Error bounds on the C2–C3 spin correlation in phospholide

Phospholide, C₄H₄P⁻, is the planar ring P–CH–CH–CH–CH, numbered 1 to 5 in that order. The ring atoms lie on a circle in the yz plane, with z pointing from its centre to P1 and numbers increasing from +z towards +y, and outside bonds are radial. Its bonds, and their symmetric copies, are P1–C2 = 1.77, C2–C3 = 1.41, C3–C4 = 1.41 and C–H = 1.09 Å. Ĥ is the Coulomb Hamiltonian of 6 π electrons (38 more are frozen) in 5 orbitals: π₁² π₂² π₃² of Hartree–Fock (RHF) in cc-pVDZ, and the 2 virtual π combinations closest to the STO-3G space. Its rounded integrals define a finite-basis problem, not the continuum one. Energies are in mEh, with totals counted from E(RHF) = −494.510 Eh. The Fock levels are π₁ −271 (26% each on C3 and C4), π₂ −97 (37% each on C2 and C5), π₃ −58 (55% on P1), π₄ 465 (32% on P1) and π₅ 565 (37% each on C3 and C4). Percentages are uncertified weights of orbitals on atoms and, below, of vectors in excitations i → a of the RHF determinant (only the largest are listed).

ψ is the lowest of 28 ¹A₁ states (in C₂v), and A is the C2–C3 spin correlation, the scalar product of the π spins on the two atoms, averaged over its C₂v images. Operators are projected on these states. Atomic orbitals are the valence STO-3G functions, projected on the active orbitals and Löwdin-orthogonalized. Enclose ⟨A⟩ in ψ from the means E, a and standard deviations σ, Δ of Ĥ, A in trial states φ: the normalized Møller–Plesset wavefunctions through a given order. A sharp floor under the second level may be used. Bounds are rounded outwards. Widths are taken from the printed bounds; other table entries, intermediate steps and diagnostics use unrounded values.

As an exception, ratios quoted in the text come from the printed numbers. Bounds on sin θ and the margin after ± are rounded up, and the worst-case cos θ down.

On the ¹A₁ states, verified factorizations give A₋ = −0.75 ≤ A ≤ A₊ = 0.25. The determinant's Δ² = 0.249² is 33% π₁ π₂ → π₄ π₅, 17% π₃ → π₄ and 12% π₂ → π₅, and its σ² = 181² is 17% π₁ π₂ → π₄ π₅, 16% π₂² → π₄² and 14% π₂ π₃ → π₄ π₅. The second ¹A₁ level (72% π₃ → π₄), rounded down, is β = 252. A verified Cholesky factorization of Ĥ − β plus a rank-one term proves that only ψ lies below it (this step needs the whole matrix, and is not timed below).

Write ψ = φ cos θ + χ sin θ, with χ ⊥ φ. Any admixture of levels above β adds to the spread of φ's energy, so (Temple, Eckart) tan θ ≤ σ/(β − E), which for order 1 is 70.56/(252 + 33.9): at worst, sin θ = 0.2397 and cos θ = 0.9708. If B ⪰ 0 has mean b in φ, Cauchy–Schwarz gives ⟨B⟩ ≥ ⟨ψ|B|φ⟩²/b ≥ (b cos θ − Δ sin θ)²/b for a positive bracket (Weinhold). Here a = −0.217 and Δ = 0.2675. For B = A + 0.75 the bracket is 0.533×0.9708 − 0.2675×0.2397 = 0.453, so ⟨A⟩ ≥ −0.75 + 0.453²/0.533 ≈ −0.37. For B = 0.25 − A the bracket is 0.467×0.9708 − 0.2675×0.2397 = 0.389, so ⟨A⟩ ≤ 0.25 − 0.389²/0.467 ≈ −0.07. Without Δ, the bound a ± (A₊ − A₋) sin θ = −0.217 ± 0.240 is 1.6 times as wide.

The same steps for each trial state, with the milliseconds taken to find it, give:
φ | dimension | ms | E | σ | a | Δ | sin θ ≤ | lower | upper
RHF | 1 | <0.1 | 0.0 | 181 | −0.183 | 0.249 | 0.583 | −0.58 | 0.16
order 1 | 16 | 0.2 | −33.9 | 70.6 | −0.217 | 0.268 | 0.240 | −0.37 | −0.07
order 2 | 28 | 0.2 | −39.0 | 30.5 | −0.231 | 0.275 | 0.105 | −0.30 | −0.17
order 3 | 28 | 0.3 | −39.9 | 13.4 | −0.238 | 0.278 | 0.0458 | −0.265 | −0.211
order 4 | 28 | 0.3 | −40.1 | 5.92 | −0.241 | 0.280 | 0.0203 | −0.253 | −0.229
order 6 | 28 | 0.4 | −40.1 | 1.22 | −0.2425 | 0.281 | 0.00420 | −0.2449 | −0.2401
order 8 | 28 | 0.4 | −40.1 | 0.285 | −0.2428 | 0.282 | 0.000977 | −0.2434 | −0.2422

The RHF value, −0.18256, is first excluded by order 3, and order 8 proves that correlation in this space lowers ⟨A⟩ by 0.0596 to 0.0609. ⟨A⟩ is negative, as order 1 is the first to prove. The width at order 8 is 2.0% of 0.0603, the distance from RHF's −0.1826 to the uncertified true −0.2429.

Diagonalization (uncertified) gives E₀ = −40.13 and ⟨A⟩ = −0.24291, and locates the slack. For some of the trial states, the table compares the bound on sin θ that an exact E₀ would allow with the true value, and then shows what the error χ is made of and how much it changes ⟨A⟩:
φ | E − E₀ | Eckart's √((E − E₀)/(β − E₀)) | true sin θ | χ | unsigned cosine of χ and (A − a)φ | linear term, sin 2θ ⟨χ, Aφ⟩ | ⟨A⟩ − a
order 1 | 6.2 | 0.15 | 0.089 | 92% doubles | 0.55 | −0.026 | −0.026
order 2 | 1.1 | 0.062 | 0.038 | 84% doubles | 0.55 | −0.011 | −0.012
order 3 | 0.20 | 0.027 | 0.016 | 75% doubles | 0.55 | −0.0050 | −0.0050
order 4 | 0.039 | 0.012 | 0.0074 | 65% doubles | 0.51 | −0.0021 | −0.0021
order 6 | 0.0019 | 0.0026 | 0.0018 | 53% doubles | 0.38 | −0.00038 | −0.00038

At order 2, the bound on sin θ is 2.8 times the truth: it allows for an error only 292 above E₀, while the root-mean-square excitation is 807.

With order 8's sin θ ≤ 0.000977, the same quantity at some other places (* averaged over equivalent places) is bounded too:
place | range | RHF | a | Δ | lower | upper
P1–C2* | [−0.5, 0.125] | −0.1348 | −0.16772 | 0.215 | −0.16815 | −0.16730
C3–C4 | [−0.75, 0.25] | −0.1439 | −0.1943 | 0.364 | −0.1950 | −0.1935
P1–C3* | [−0.5, 0.125] | −0.0284 | −0.02141 | 0.138 | −0.02169 | −0.02114
C2–C4* | [−0.75, 0.25] | −0.0124 | 0.01232 | 0.189 | 0.01195 | 0.01270
C2–C5 | [−0.75, 0.25] | −0.0336 | −0.0475 | 0.295 | −0.0481 | −0.0468

This proves the order C2–C3 < C3–C4 < P1–C2 < C2–C5 < P1–C3 < C2–C4.